Thermal correlation of the spin-½ XYZ model on the square lattice at T = 16

The infinite square lattice has a site at each integer (x,y). Bonds join sites that differ by (1,0) or (0,1). Each site has Pauli matrices X, Y, Z, and H is the sum of −XᵢXⱼ − 2 YᵢYⱼ − 4 ZᵢZⱼ over bonds. Bound ⟨Z₁Z₂⟩, where spin 1 is on the site at (0,0) and spin 2 is on the site at (1,0), in any equilibrium state at temperature T = 16 that has all of H's symmetries.

Bounds are rounded outwards (lower ones down, upper ones up), unless marked "about". Gaps come from the printed numbers.

In equilibrium no local operator a can lower the free energy, which gives the energy–entropy balance ⟨a†[H,a]⟩/T ≥ ⟨a†a⟩ ln(⟨a†a⟩/⟨aa†⟩). The right side is convex, and so at least its tangent (1 + t)⟨a†a⟩ − c⟨aa†⟩ whenever c ≥ eᵗ.

Number the nearby sites 3 = (−1,0), 4 = (0,1), 5 = (0,−1), 6 = (2,0), 7 = (1,1), 8 = (1,−1). Then [H, X₁] = 4iZ₁Y₂ + 4iZ₁Y₃ − 8iY₁Z₂ − 8iY₁Z₃ + 4iZ₁Y₄ + 4iZ₁Y₅ − 8iY₁Z₄ − 8iY₁Z₅ and [H, Z₁] = 2iY₁X₂ + 2iY₁X₃ − 4iX₁Y₂ − 4iX₁Y₃ + 2iY₁X₄ + 2iY₁X₅ − 4iX₁Y₄ − 4iX₁Y₅, and so on. Symmetry, with complex conjugation, reduces the averages needed below to m₁ = ⟨Z₁Z₂⟩, m₂ = ⟨X₁X₂⟩, m₃ = ⟨Y₁Y₂⟩, m₄ = ⟨Z₂Z₃⟩, m₅ = ⟨Z₂Z₄⟩, m₆ = ⟨X₂X₃⟩, m₇ = ⟨X₂X₄⟩, m₈ = ⟨Y₂Y₃⟩ and m₉ = ⟨Y₂Y₄⟩. Each inequality is scaled to whole numbers.

For a lower bound:
a = X₁X₂ − Y₁Y₂ has ⟨a†a⟩ = 2 + 2m₁, ⟨aa†⟩ = 2 + 2m₁ and ⟨a†[H,a]⟩ = 96m₁ + 12m₂ + 24m₃ + 32m₄ + 64m₅, and with t = 0, c = 1 gives 24m₁ + 3m₂ + 6m₃ + 8m₄ + 16m₅ ≥ 0.
a = −iY₂ − X₁Z₂ − iY₁ has ⟨a†a⟩ = 3 − 2m₁ + 2m₂ + 2m₃, ⟨aa†⟩ = 3 + 2m₁ − 2m₂ + 2m₃ and ⟨a†[H,a]⟩ = −12 + 92m₁ + 8m₂ + 12m₃ − 16m₄ − 32m₅ + 4m₆ + 8m₇, and with t = 1/8, c = 17/15 gives −87 + 1232m₁ − 482m₂ + 92m₃ − 120m₄ − 240m₅ + 30m₆ + 60m₇ ≥ 0.
a = X₂ + X₁ + iY₁Z₂ + iZ₁Y₂ has ⟨a†a⟩ = 4 − 4m₁ + 4m₂ + 4m₃, ⟨aa†⟩ = 4 + 4m₁ + 4m₂ − 4m₃ and ⟨a†[H,a]⟩ = −16 + 112m₁ + 8m₂ + 32m₃ − 32m₄ − 64m₅ + 8m₆ + 16m₇ + 16m₈ + 32m₉, and with t = 1/2, c = 5/3 gives −2 + 118m₁ + 7m₂ − 64m₃ − 12m₄ − 24m₅ + 3m₆ + 6m₇ + 6m₈ + 12m₉ ≥ 0.
a = −iY₂ + X₁Z₂ + iY₁ − Z₁X₂ has ⟨a†a⟩ = 4 − 4m₁ − 4m₂ − 4m₃, ⟨aa†⟩ = 4 + 4m₁ + 4m₂ − 4m₃ and ⟨a†[H,a]⟩ = −40 + 136m₁ + 64m₂ + 88m₃ − 32m₄ − 64m₅ − 8m₆ − 16m₇ − 16m₈ − 32m₉, and with t = −1/2, c = 5/8 gives −4 + 26m₁ + 17m₂ + 10m₃ − 4m₄ − 8m₅ − m₆ − 2m₇ − 2m₈ − 4m₉ ≥ 0.
Added with weights 36, 1, 8, 19, these make −179 + 3534m₁ + 5m₂ − 14m₃ − 4m₄ − 8m₅ + 35m₆ + 70m₇ + 10m₈ + 20m₉ ≥ 0. As no m exceeds 1 in size, m₁ ≥ 13/3534, about 0.004.

For an upper bound:
a = X₁X₂ + Y₁Y₂ has ⟨a†a⟩ = 2 − 2m₁, ⟨aa†⟩ = 2 − 2m₁ and ⟨a†[H,a]⟩ = 96m₁ + 12m₂ + 24m₃ − 32m₄ − 64m₅, and with t = 0, c = 1 gives 24m₁ + 3m₂ + 6m₃ − 8m₄ − 16m₅ ≥ 0.
a = X₂ − X₁ + iY₁Z₂ − iZ₁Y₂ has ⟨a†a⟩ = 4 + 4m₁ − 4m₂ + 4m₃, ⟨aa†⟩ = 4 − 4m₁ − 4m₂ − 4m₃ and ⟨a†[H,a]⟩ = 48 + 144m₁ − 24m₂ + 96m₃ + 32m₄ + 64m₅ − 8m₆ − 16m₇ + 16m₈ + 32m₉, and with t = 2, c = 15/2 gives 42 − 66m₁ − 39m₂ − 72m₃ + 4m₄ + 8m₅ − m₆ − 2m₇ + 2m₈ + 4m₉ ≥ 0.
a = −iY₂ + X₁Z₂ − iY₁ + Z₁X₂ has ⟨a†a⟩ = 4 + 4m₁ − 4m₂ + 4m₃, ⟨aa†⟩ = 4 − 4m₁ + 4m₂ + 4m₃ and ⟨a†[H,a]⟩ = 24 + 120m₁ + 72m₃ + 32m₄ + 64m₅ − 8m₆ − 16m₇ + 16m₈ + 32m₉, and with t = 2, c = 15/2 gives 39 − 69m₁ + 84m₂ + 45m₃ + 4m₄ + 8m₅ − m₆ − 2m₇ + 2m₈ + 4m₉ ≥ 0.
a = −iY₂ − X₁Z₂ + iY₁ + Z₁X₂ has ⟨a†a⟩ = 4 + 4m₁ + 4m₂ − 4m₃, ⟨aa†⟩ = 4 − 4m₁ − 4m₂ − 4m₃ and ⟨a†[H,a]⟩ = 40 + 136m₁ + 64m₂ + 8m₃ + 32m₄ + 64m₅ + 8m₆ + 16m₇ − 16m₈ − 32m₉, and with t = 2, c = 15/2 gives 41 − 67m₁ − 76m₂ − 35m₃ + 4m₄ + 8m₅ + m₆ + 2m₇ − 2m₈ − 4m₉ ≥ 0.
Added with weights 17, 3, 15, 16, these make 1367 − 1897m₁ − 22m₂ + m₃ − 2m₆ − 4m₇ + 4m₈ + 8m₉ ≥ 0. As no m exceeds 1 in size, m₁ ≤ 1408/1897, about 0.742.

Imposing this for every a on k connected sites, at 12 equally spaced t up to ±1.375, with stationarity and positive density matrices on k + 1 sites, is a semidefinite program. Gaps are relative to a 14-site cluster's uncertified 0.26.
k | shapes of k sites | unknown averages | m₁ ≥ | m₁ ≤ | gap | time
1 | 1 | 3 | −0.205 | 1.000 | 463% | 0.1 s
2 | 1 | 9 | 0.045 | 0.767 | 278% | 0.1 s
3 | 2 | 90 | 0.095 | 0.635 | 208% | 3 s
The short upper bound above beats the row k = 2, whose grid lacks its t = 0 and 2.

At k = 3, the range is [−1.000, 1.000] without the balance inequalities, [0.089, 1.000] with only the negative t, [0.086, 0.637] with only the positive t, and [0.088, 0.715] with four t up to ±1.125. Leaving out stationarity changes neither end by as much as 0.001. At other temperatures, with the t spaced to suit, it is [0.049, 0.082] at T = 64, [0.077, 0.222] at T = 32, [0.084, 0.976] at T = 8 and [0.057, 1.000] at T = 4.